Three-photon Rabi model with a Kerr term: second level of a sector

A doublet (σz = ±1, σ₊ = σ₋† = |↑⟩⟨↓|) couples to an untruncated oscillator a. In units of a's quantum,
H = a†a + 0.1σz + 0.1a†²a² + 0.15(a³ + a†³)(σ₊ + σ₋).
Enclose the second-lowest eigenvalue E among the states that H connects to |0,↓⟩ (no quanta).

Bounds are rounded outwards (lower ones down, upper ones up). Gaps and percentage errors come from the printed numbers.

a³σ₊ annihilates |0,↓⟩, and a†³σ₊ and a†³σ₋ alternately generate |0,↓⟩, |3,↑⟩, |6,↓⟩, |9,↑⟩, |12,↓⟩, …. In this chain d(n) = ⟨n|H|n⟩ and β(n) = ⟨n−1|H|n⟩², counting sites from 0.
|6j,↓⟩: d(2j) = 6j − 0.1 + 0.1(6j)(6j−1) = 3.6j² + 5.4j − 0.1, β(2j) = 0.0225(6j)(6j−1)(6j−2).
|6j+3,↑⟩: d(2j+1) = (6j+3) + 0.1 + 0.1(6j+3)(6j+2) = 3.6j² + 9j + 3.7, β(2j+1) = 0.0225(6j+3)(6j+2)(6j+1).
Thus d = −0.1, 3.7, 8.9, 16.3, 25.1, 36.1, 48.5, 63.1, … and β = 0, 0.135, 2.7, 11.34, 29.7, 61.425, 110.16, 179.55, ….

For any weight q > 0, a link can lower the energy by at most qψ(n)² + (β/q)ψ(n−1)², by a completed square. So H ≥ diag R, with R(n) = d(n) − q(n) − β(n+1)/q(n+1) and q(0) = 0. For the tail, q(2j) = 0.1(6j)(6j−1) and q(2j+1) = 0.1(6j+3)(6j+2) give
R(2j) = 3.6j² + 5.4j − 0.1 − 0.1(6j)(6j−1) − 0.225(6j+1) = 4.65j − 0.325,
R(2j+1) = 3.6j² + 9j + 3.7 − 0.1(6j+3)(6j+2) − 0.225(6j+4) = 4.65j + 2.2.
Beyond site 5, R(n) ≥ R(6) = 13.625 ≥ x = 3.172, so there the pivots of H − x, eliminated inwards by p(n) = d(n) − x − β(n+1)/p(n+1), are at least q(n). From q(6) = 30.6, rounding down:
p(5): 32.928 − 110.16/30.6 → 29.328
p(4): 21.928 − 61.425/29.328 → 19.833
p(3): 13.128 − 29.7/19.833 → 11.63
p(2): 5.728 − 11.34/11.63 → 4.752
p(1): 0.528 − 2.7/4.752 → −0.041
p(0): −3.272 + 0.135/0.041 → 0.02
With one negative pivot, Sylvester's law of inertia allows at most one level below x, so E ≥ 3.172.

Cutting the chain after site 5 can only raise each level (Ritz). At x = 3.174, rounding up:
p(5): 32.926 → 32.926
p(4): 21.926 − 61.425/32.926 → 20.061
p(3): 13.126 − 29.7/20.061 → 11.646
p(2): 5.726 − 11.34/11.646 → 4.753
p(1): 0.526 − 2.7/4.753 → −0.042
p(0): −3.274 + 0.135/0.042 → −0.059
Two are negative, so E < 3.174.

Likewise, with more digits and enough sites to converge, for levels 1 to 3:
level | uncoupled | lower | upper
1 | −0.1 | −0.1385 | −0.1384
2 | 3.7 | 3.1730 | 3.1731
3 | 8.9 | 7.8119 | 7.8120
Levels 1 and 2 stay at least 3.31 apart.

Levels 1 to 3 have the mean spacing D ≈ 3.98. Each row is a separate certificate, whose pivots keep more digits than the worked ones.
last site kept | lower (pivots) | upper (chain cut there) | gap/D | time
1 | 2.84 | 3.74 | 0.23 | 5 ms
2 | 3.10 | 3.27 | 0.043 | 5 ms
3 | 3.165 | 3.185 | 0.0050 | 5 ms
5 | 3.17304 | 3.17320 | 4.0e-5 | 7 ms
6 | 3.173087 | 3.173099 | 3.0e-6 | 5 ms
8 | 3.173090049 | 3.173090094 | 1.1e-8 | 6 ms

The uncertified eigenvector's largest weights are 87% on |3,↑⟩ and 10% on |6,↓⟩, with ⟨a†a⟩ ≈ 3.34 and ⟨σz⟩ ≈ 0.767. Second-order perturbation theory about site 1 gives 3.7 + 0.135/3.8 − 2.7/5.2 ≈ 3.216, which is too high by 1.1% of D.